Choosing N-representability conditions beyond P, Q and G: the valence electrons of BeSe at 2.55 Å

BeSe, with its nuclei 2.55 Å apart along z. We keep 8 electrons in 8 delocalized ROHF/def2-SVP orbitals of the triplet, named by their main parts, and freeze the other 30. Filled in the mean field: 1 = s(Se) + σ(Be–Se), 2 = s(Se) − σ(Be–Se), 3 = px(Se). Half filled: 4 = py(Se), 5 = sp(Be). Empty: 6 = px(Be), 7 = py(Be), 8 = σ*(Be–Se).

H = Σ h_pq E_pq + ½ Σ (pq|rs)(E_pq E_rs − δ_qr E_ps), where E_pq = a_p†a_q + b_p†b_q, and a and b annihilate up and down electrons. Our bounds are for this finite model, defined by these rounded integrals, with h_pq = h_qp, (pq|rs) = (qp|rs) = (rs|pq) and all others zero. Repulsion integrals under 12 were replaced by their mean field. All energies are in millihartree.
h11 = −3256, h22 = −2613, h33 = −2647, h44 = −2673, h55 = −1651, h66 = −1684, h77 = −1678, h88 = −2089, h12 = −28, h15 = 69, h18 = 221, h25 = −226, h28 = −202, h36 = 159, h47 = 127, h58 = −276
(11|11) = 467, (11|22) = 379, (11|33) = 413, (11|44) = 419, (11|55) = 185, (11|66) = 206, (11|77) = 203, (11|88) = 313, (22|22) = 366, (22|33) = 332, (22|44) = 336, (22|55) = 218, (22|66) = 248, (22|77) = 247, (22|88) = 327, (33|33) = 406, (33|44) = 365, (33|55) = 175, (33|66) = 200, (33|77) = 191, (33|88) = 279, (44|44) = 417, (44|55) = 174, (44|66) = 193, (44|77) = 195, (44|88) = 280, (55|55) = 380, (55|66) = 328, (55|77) = 330, (55|88) = 281, (66|66) = 359, (66|77) = 324, (66|88) = 302, (77|77) = 363, (77|88) = 302, (88|88) = 352
(12|12) = 80, (13|13) = 87, (14|14) = 89, (18|18) = 36, (23|23) = 20, (24|24) = 20, (25|25) = 23, (26|26) = 20, (27|27) = 20, (28|28) = 68, (34|34) = 23, (36|36) = 15, (56|56) = 52, (57|57) = 52, (58|58) = 34, (67|67) = 19, (68|68) = 23, (78|78) = 23
(11|12) = 14, (11|15) = −17, (11|18) = −50, (11|25) = 57, (11|28) = 61, (11|36) = −44, (11|47) = −36, (11|58) = 54, (22|18) = −16, (22|25) = 36, (22|28) = 14, (22|36) = −17, (22|47) = −14, (22|58) = 40, (33|12) = 15, (33|15) = −13, (33|18) = −39, (33|25) = 44, (33|28) = 47, (33|36) = −43, (33|47) = −29, (33|58) = 44, (44|12) = 17, (44|15) = −13, (44|18) = −41, (44|25) = 46, (44|28) = 49, (44|36) = −36, (44|47) = −37, (44|58) = 45, (55|12) = −33, (55|25) = −39, (55|28) = −42, (55|36) = 24, (55|47) = 19, (55|58) = −50, (66|12) = −42, (66|25) = −34, (66|28) = −62, (66|36) = 28, (66|47) = 19, (66|58) = −12, (77|12) = −43, (77|25) = −35, (77|28) = −64, (77|36) = 23, (77|47) = 24, (77|58) = −13, (88|12) = −44, (88|15) = −14, (88|18) = −16, (88|28) = −35, (88|58) = 14
(12|15) = 21, (12|18) = 27, (12|25) = 12, (12|28) = 38, (12|36) = −17, (12|47) = −15, (13|16) = −16, (13|26) = −15, (13|38) = −12, (14|17) = −13, (14|27) = −14, (14|48) = −13, (15|18) = 15, (18|28) = −15, (25|28) = 29, (25|36) = −15, (25|47) = −12, (25|58) = 18, (26|56) = −24, (26|68) = −18, (27|57) = −25, (27|78) = −18, (28|36) = −24, (28|47) = −20, (28|58) = 13, (56|68) = 15, (57|78) = 15

How cheaply can we bound the energy E of the lowest triplet to within 1? The variational 2-RDM (two-electron reduced density matrix) lower bound, or bootstrap, is a semidefinite program. Its unknowns are the one- and two-body moments (expectation values), and it minimizes ⟨H⟩ under conditions that the true state meets. The moments that it finds, the minimizer, need not be those of any state. They can be taken real, and averaged over spin rotations and the changes of orbitals' signs that leave H unchanged. For an open shell, averaging over rotations makes the program smaller but the bound weaker. We start with the sum rules ⟨N⟩ = 8, ⟨E_pq N⟩ = 8⟨E_pq⟩ and ⟨S²⟩ = 2, and with ⟨O†O⟩ ≥ 0 for every O that removes two electrons (the P condition), adds two (Q) or moves one (G). At each step we try further conditions, going on to larger ones, up to a limit, if none gains much. We shortlist them by their results, and from that list keep the cheapest that meets the target, or else the cheapest that gains at least nine tenths as much as the best.

For orbital 1, say, α1 = a1†a1, β1 = b1†b1, α1′ = 1 − α1, n1 = E11, m1 = 2 − n1, q1 = n1 − 1, S1 is its spin, and z1, s1 and d1 project on zero, single and double occupation. A configuration lists the number of electrons in each orbital. The upper bound comes from a trial state, here the lowest triplet eigenvector, at −12606.56. Its main configurations, with their weights rounded down, are 22211000 92.1%, 21211001 1.4%, 21212000 1.2%, 20211002 0.86%, 21210020 0.77%, 21210200 0.69%. Numbers are computed in floating point unless they are called proved. Proved bounds are rounded outwards. Unproved energies and gains can be off by 1 in their last digit, as we round them so that they add up. Working uses the printed numbers, an expectation value given without working uses the unrounded moments, and a 0 may be a small number rounded.

Step 1. P, Q and G give −12624.48, which leaves a gap of 17.92. We show a few of the moments, rounded, in units of 10⁻³. We mostly pick ones that differ a lot from the trial state's, or that a test below depends on.
moment | meaning | trial state | minimizer
m3 | holes in px(Se) | 16 | 477
q4 | excess electrons in py(Se) | −3 | 397
z3 | px(Se) empty | 1 | 4
m3n6 | holes in px(Se) times electrons in px(Be) | 17 | 95
S3·S5 | spin correlation of px(Se) and sp(Be) | −1 | 102
S4·S7 | spin correlation of py(Se) and py(Be) | 0 | −39
E74 | an electron from py(Se) to py(Be) | 11 | 73
Against the trial state, the minimizer changes the terms of H that move no electrons by +49.1. Among the others, it saves most on moving an electron from py(Se) to py(Be) (−9.7), then an electron from sp(Be) to σ*(Be–Se) (−9.0), then an electron from orbital 2 to sp(Be) (−8.3).

Erdahl's T1 condition is ⟨O†O + OO†⟩ ≥ 0 for any sum O of products of three annihilators. The three-body terms cancel. T2 is like T1, but for products of a creator followed by two annihilators. The negative eigenvalues of the whole T1 matrix, over spin orbitals, add up to −570 in those units, with most weight on products of the orbitals 336 (5%), 457 (4%), 447 (4%) and 236 (4%). Those of T2 add up to −2281, led by 7†47 (3%), 6†36 (3%), 7†28 (3%) and 6†28 (3%).

To find the numbered tests, we scan thousands of simple inequalities at the minimizer, and pick a few that it breaks, favouring short ones with a large estimated gain.

(1) This tests a diagonal element of T1 on px(Se) and px(Be), with u = a3b3a6, writing (u,v) for ⟨u†v + vu†⟩.
(u,u) = ⟨α3β3α6 + α3′β3′α6′⟩ = ⟨½ n6 + z3 − ½ m3n6⟩ = ½(66) + 4 − ½(95) = −10.5, which is impossible. The trial state gives 8.6. Mixing in 10.5/19.1 ≈ 55% of the trial state would repair it, so alone it can close at most that much of the gap.

(2) Let T = S2 + S5 + S8, the spin of orbital 2, sp(Be) and σ*(Be–Se), and R = S − T. They must couple to spin 1, so T·S = ½(S² + T² − R²) is 0 if T² = 0, and otherwise has these ranges: T² = ¾, −½ to 1; T² = 2, −1 to 2; T² = 15/4, −3/2 to 5/2. So 4 T² − 3 T·S ≥ 0.
⟨T²⟩ = ⟨¾ s2 + ¾ s5 + ¾ s8 + 2 S2·S5 + 2 S2·S8 + 2 S5·S8⟩ = ¾(86) + ¾(924) + ¾(28) + 2(−23) + 2(−12) + 2(−24) = 660.5
⟨T·R⟩ = ⟨S1·S2 + S2·S3 + S2·S4 + S2·S6 + S2·S7 + S1·S5 + S3·S5 + S4·S5 + S5·S6 + S5·S7 + S1·S8 + S3·S8 + S4·S8 + S6·S8 + S7·S8⟩ = −1 + 18 + 17 + (−3) + (−2) + 0 + 102 + 130 + 5 + 6 + 0 + 7 + 7 + 0 + 0 = 286
With T·S = T² + T·R, ⟨4 T² − 3 T·S⟩ = ⟨T² − 3 T·R⟩ = 660.5 − 3(286) = −197.5, which is impossible. The trial state gives 8.5.

(3) The spin of py(Se) can couple to py(Be) only while that holds one electron, and S4·S7 is −¾ in a singlet and ¼ in a triplet. So S4·S7 ≥ −¾ s7.
⟨¾ s7 + S4·S7⟩ = ¾(21) + (−39) = −23.25, which is impossible. The trial state gives 3.4.

Three sets in braces give the orbitals for each of O's three factors. Doublet or quartet limits O to that spin. We can ask that a few orbitals have a positive reduced density matrix, with only the electron numbers and spins that the other orbitals can complete. Its higher moments are new unknowns, shared with any other condition on those orbitals. A triangle inequality says that the probabilities of an occupation pattern on three spin orbitals and of its opposite have a nonnegative sum.
A condition's cost is its number of Lagrange multipliers: one for an equation or inequality, and r(r + 1)/2 for each spin block with r rows, which makes 6304 for P, Q and G. Its least eigenvalue is that of its matrix at the current minimizer, in the moments' units, with a row for each distinct product of operators. Its gain is the rise in the bound when we add it and solve again. A density matrix has a row for each allowed state. Higher moments are chosen to make the least eigenvalue as large as possible, even where kept conditions share them.
To search for good orbitals for a type of condition, we estimate the gains of many choices, solve with up to three of the most promising, and list the best. Other candidates may just take the orbitals of a numbered test. In all we solve with 16 conditions, and list 12.
condition | cost | least eigenvalue | gain
T1 on {3}{3}{6} | 1 | −10 | 0.13
(2) alone | 1 | – | 2.20
(1) alone | 1 | – | 0.13
(3) alone | 1 | – | 0.33
(2) for every choice of orbitals | 56 | – | 2.82
(3) for every choice of orbitals | 56 | – | 0.71
density matrix of {2,5,8} | 105 | −1.3 | 2.38
density matrices of {2,5,8}, {3,6,7} and {4,6,7} | 315 | −1.3 | 4.65
quartet T2 on {3,5,6,7}†{2,4,6,7}{3,4,6,7} | 820 | −18 | 1.24
T1 on {3,4}{5,7,8}{2,4,5,8} | 823 | −16 | 1.62
T2 on {5,7,8}†{7,8}{2,4,5} | 837 | −16 | 1.29
all triangle inequalities | 1120 | −15 | 1.54
We keep the density matrices of {2,5,8}, {3,6,7} and {4,6,7}, and the gap falls to 13.27.

Step 2.
moment | meaning | trial state | minimizer
m3 | holes in px(Se) | 16 | 452
s4 | py(Se) singly occupied | 995 | 584
z1 | orbital 1 empty | 1 | 4
m3q4 | holes in px(Se) times excess electrons in py(Se) | 0 | 382
E52 | an electron from orbital 2 to sp(Be) | −109 | −135

The negative eigenvalues of T1 add up to −400, led by 347 (5%), 346 (5%), 447 (4%) and 457 (4%). Those of T2 add up to −1372, led by 7†47 (2%), 6†36 (2%), 6†28 (2%) and 7†28 (2%).

(4) This tests the amplitude for moving two electrons from orbitals 1 and 2 to py(Se) and py(Be) with the T2 operators u = b1†a1a2, v = b1†a3a6 and w = b1†a4a7.
(u,u) = ⟨α1β1′α2 + α1′β1α2′⟩ = ⟨½ m1 − z1 + ⅔ S1·S2⟩ = ½(10) − 4 + ⅔(−1) ≈ 0.3
(v,v) = ⟨β1′α3α6 + β1α3′α6′⟩ = ⟨½ m3 − ¼ m1m3 + ¼ m1n6 − ¼ m3n6 + ⅓ S1·S3 + ⅓ S1·S6 + ⅓ S3·S6⟩ = ½(452) − ¼(3) + ¼(8) − ¼(81) + ⅓(0) + ⅓(0) + ⅓(−25) ≈ 199
(w,w) = ⟨β1′α4α7 + β1α4′α7′⟩ = ⟨½ − ¼ m1 − ½ q4 − ¼ n7 + ¼ m1q4 + ¼ m1n7 + ¼ q4n7 + ⅓ S1·S4 + ⅓ S1·S7 + ⅓ S4·S7⟩ = 500 − ¼(10) − ½(405) − ¼(73) + ¼(6) + ¼(8) + ¼(−9) + ⅓(−1) + ⅓(0) + ⅓(−29) = 268
(u,v) = ⟨a3†a6†a2a1⟩ = ⟨⅙ E31E62 − ⅙ E61E32⟩ = ⅙(55) − ⅙(−32) = 14.5
(u,w) = ⟨a4†a7†a2a1⟩ = ⟨⅙ E41E72 − ⅙ E71E42⟩ = ⅙(65) − ⅙(−39) ≈ 17.3
(v,w) = ⟨a4†a7†a6a3⟩ = ⟨⅙ E43E76 − ⅙ E73E46⟩ = ⅙(14) − ⅙(−19) = 5.5
For O = 17u − v − w, (O,O) = 289(0.3) + 199 + 268 − 34(14.5) − 34(17.3) + 2(5.5) = −516.5, which is impossible. The trial state gives 414.

(5) This tests the amplitude for moving two electrons from px(Se) and py(Be) to py(Se) and px(Be) with the T1 operators u = a3b3a7, v = a3b4a6 and w = b3a4a6.
(u,u) = ⟨α3β3α7 + α3′β3′α7′⟩ = ⟨½ n7 + z3 − ½ m3n7⟩ = 21
(v,v) = ⟨α3β4α6 + α3′β4′α6′⟩ = ⟨¼ m3 + ¼ n6 − ¼ m3q4 − ¼ m3n6 + ¼ q4n6 − ⅓ S3·S4 + ⅓ S3·S6 − ⅓ S4·S6⟩ = 8
(w,w) = ⟨β3α4α6 + β3′α4′α6′⟩ = ⟨¼ m3 + ¼ n6 − ¼ m3q4 − ¼ m3n6 + ¼ q4n6 − ⅓ S3·S4 − ⅓ S3·S6 + ⅓ S4·S6⟩ = 25
(u,v) = ⟨a6†b4†b3a7⟩ = ⟨⅓ E43E67 + ⅙ E63E47⟩ = −8
(u,w) = ⟨−a4†a6†a7a3⟩ = ⟨−⅙ E43E67 + ⅙ E63E47⟩ = 25
(v,w) = ⟨−a3†b4†b3a4⟩ = ⟨⅔ S3·S4⟩ = 11
For O = u + v − w, (O,O) = 21 + 8 + 25 + 2(−8) − 2(25) − 2(11) = −34, which is impossible. The trial state gives 22. So alone it can close at most 34/56 ≈ 61% of the gap.

T2′ extends T2 by letting each of its two squares add its own single annihilators, on any of the same orbitals, to O. Braces limit O to some orbitals.
We solve with 20 conditions, and list 12. From a long list like this one we also drop some at random, but never the best of all.
condition | cost | least eigenvalue | gain
(5) alone | 1 | – | 0.20
(4) with any coefficients | 6 | −2.0 | 0.25
(5) with any coefficients | 6 | −12 | 0.22
(2) for every choice of orbitals | 56 | – | 1.89
T2 on {1}†{1,3,4}{2,6,7} | 216 | −2.0 | 0.25
density matrices of {1,2,5}, {1,2,8} and {1,5,8} | 315 | −0.17 | 0.74
T2 on {3,6}†{3,6}{2,5,8} | 378 | −5.7 | 0.30
T1 on {3,6}{4,7}{2,3,4,5,8} | 802 | −14 | 0.61
T1 on {2,3,5,6,8} | 875 | −12 | 0.70
all triangle inequalities | 1120 | 0.07 | 0.00
density matrices of {1,2,4,8} and {1,2,5,8} | 1886 | −0.10 | 2.27
T2′ on {2,5,6,8}†{5,6}{3,5,6,8} | 1921 | −11 | 0.59
The last addition has cut the gain of all triangle inequalities from 1.54 to 0.00. We keep the density matrices of {1,2,4,8} and {1,2,5,8}, and the gap falls to 11.00.

Step 3. The unit is now 10⁻⁴.
moment | meaning | trial state | minimizer
d6 | px(Be) doubly occupied | 91 | 172
m3 | holes in px(Se) | 158 | 4847
q4 | excess electrons in py(Se) | −27 | 4401
S3·S6 | spin correlation of px(Se) and px(Be) | −102 | −239
E52 | an electron from orbital 2 to sp(Be) | −1094 | −1319

The negative eigenvalues of T1 add up to −3118, led by 347 (6%), 346 (6%), 336 (5%) and 447 (5%). Those of T2 add up to −10335, led by 7†47 (3%), 6†36 (3%), 7†55 (2%) and 5†27 (2%).

(6) W = S3·S6 − S5·S6 vanishes unless px(Be) has an unpaired electron. If only orbital 3 has one too, W ≥ −¾, and if only 5 has, W ≥ −¼. If both have, W is 0 in the quartet and ±½√3 in the doublets. So, rounding down, W ≥ −⅞ s6.
⟨⅞ s6 + S3·S6 − S5·S6⟩ = ⅞(320) + (−239) − 76 = −35, which is impossible. The trial state gives 12.4.

We solve with 20 conditions, and list 12.
condition | cost | least eigenvalue | gain
(2) for every choice of orbitals | 56 | – | 1.39
density matrix of {3,5,6} | 105 | −5.6 | 0.41
(6) for every choice of orbitals | 336 | – | 0.21
quartet T2 on {4,6,7}†{1,4,6,7}{3,4,6,7} | 465 | −104 | 0.15
density matrix of {3,5,6,8} | 943 | −2.8 | 1.29
T2 on {2,3,6}†{2,5,6}{2,3,5,8} | 2208 | −167 | 0.64
quartet T2 on {1,5,6,7,8}†{1,3,4,6,7,8}{2,3,4,6,7,8} | 5565 | −95 | 0.55
T2′ on {2,5,6,8}†{2,3,5,6}{3,5,6,8} | 6073 | −203 | 1.28
T1 on {2,3,4,5,6,7,8} | 6958 | −154 | 1.84
all of T1 | 15792 | −156 | 2.30
T2 on {2,3,5,6,7,8}†{5,6,7,8}{2,3,4,5,6,7,8} | 34806 | −226 | 1.95
T2 on {1,2,3,4,5,6,7,8}†{2,3,5,6,7,8}{2,4,5,6,7,8} | 85072 | −269 | 4.37
We keep T2 on {1,2,3,4,5,6,7,8}†{2,3,5,6,7,8}{2,4,5,6,7,8}, and the gap falls to 6.63.

We stop here, as the conditions have grown too costly.

These three additions cost 87273, and fall short of the target. Leaving out each addition in turn would lose 0.22, 1.62 and 4.37. For comparison, P, Q and G would leave 11.90 with all of T1 at a cost of 15792, or 2.44 with all of T2′ at a cost of 164856.

For the member of the multiplet with Sz = S, which S₊ annihilates, instead of the average over rotations, P, Q and G alone would cost 18200 and leave an energy gap of 4.08.

For the conditions that we kept, the Lagrange multipliers write H as a constant plus terms with nonnegative expectation values (a sum-of-squares certificate, too long to print). Rounding them and the trial state, checking in exact arithmetic and rounding the result outwards proves −12613.19 ≤ E ≤ −12606.55.
Evaluating the certificate in the trial state shows where the remaining gap is, rounded so as to add up: 0.41 in P, 1.10 in Q, 1.71 in G, 0.23 in the density matrices of {2,5,8}, {3,6,7} and {4,6,7}, 0.51 in the density matrices of {1,2,4,8} and {1,2,5,8} and 2.67 in T2 on {1,2,3,4,5,6,7,8}†{2,3,5,6,7,8}{2,4,5,6,7,8}.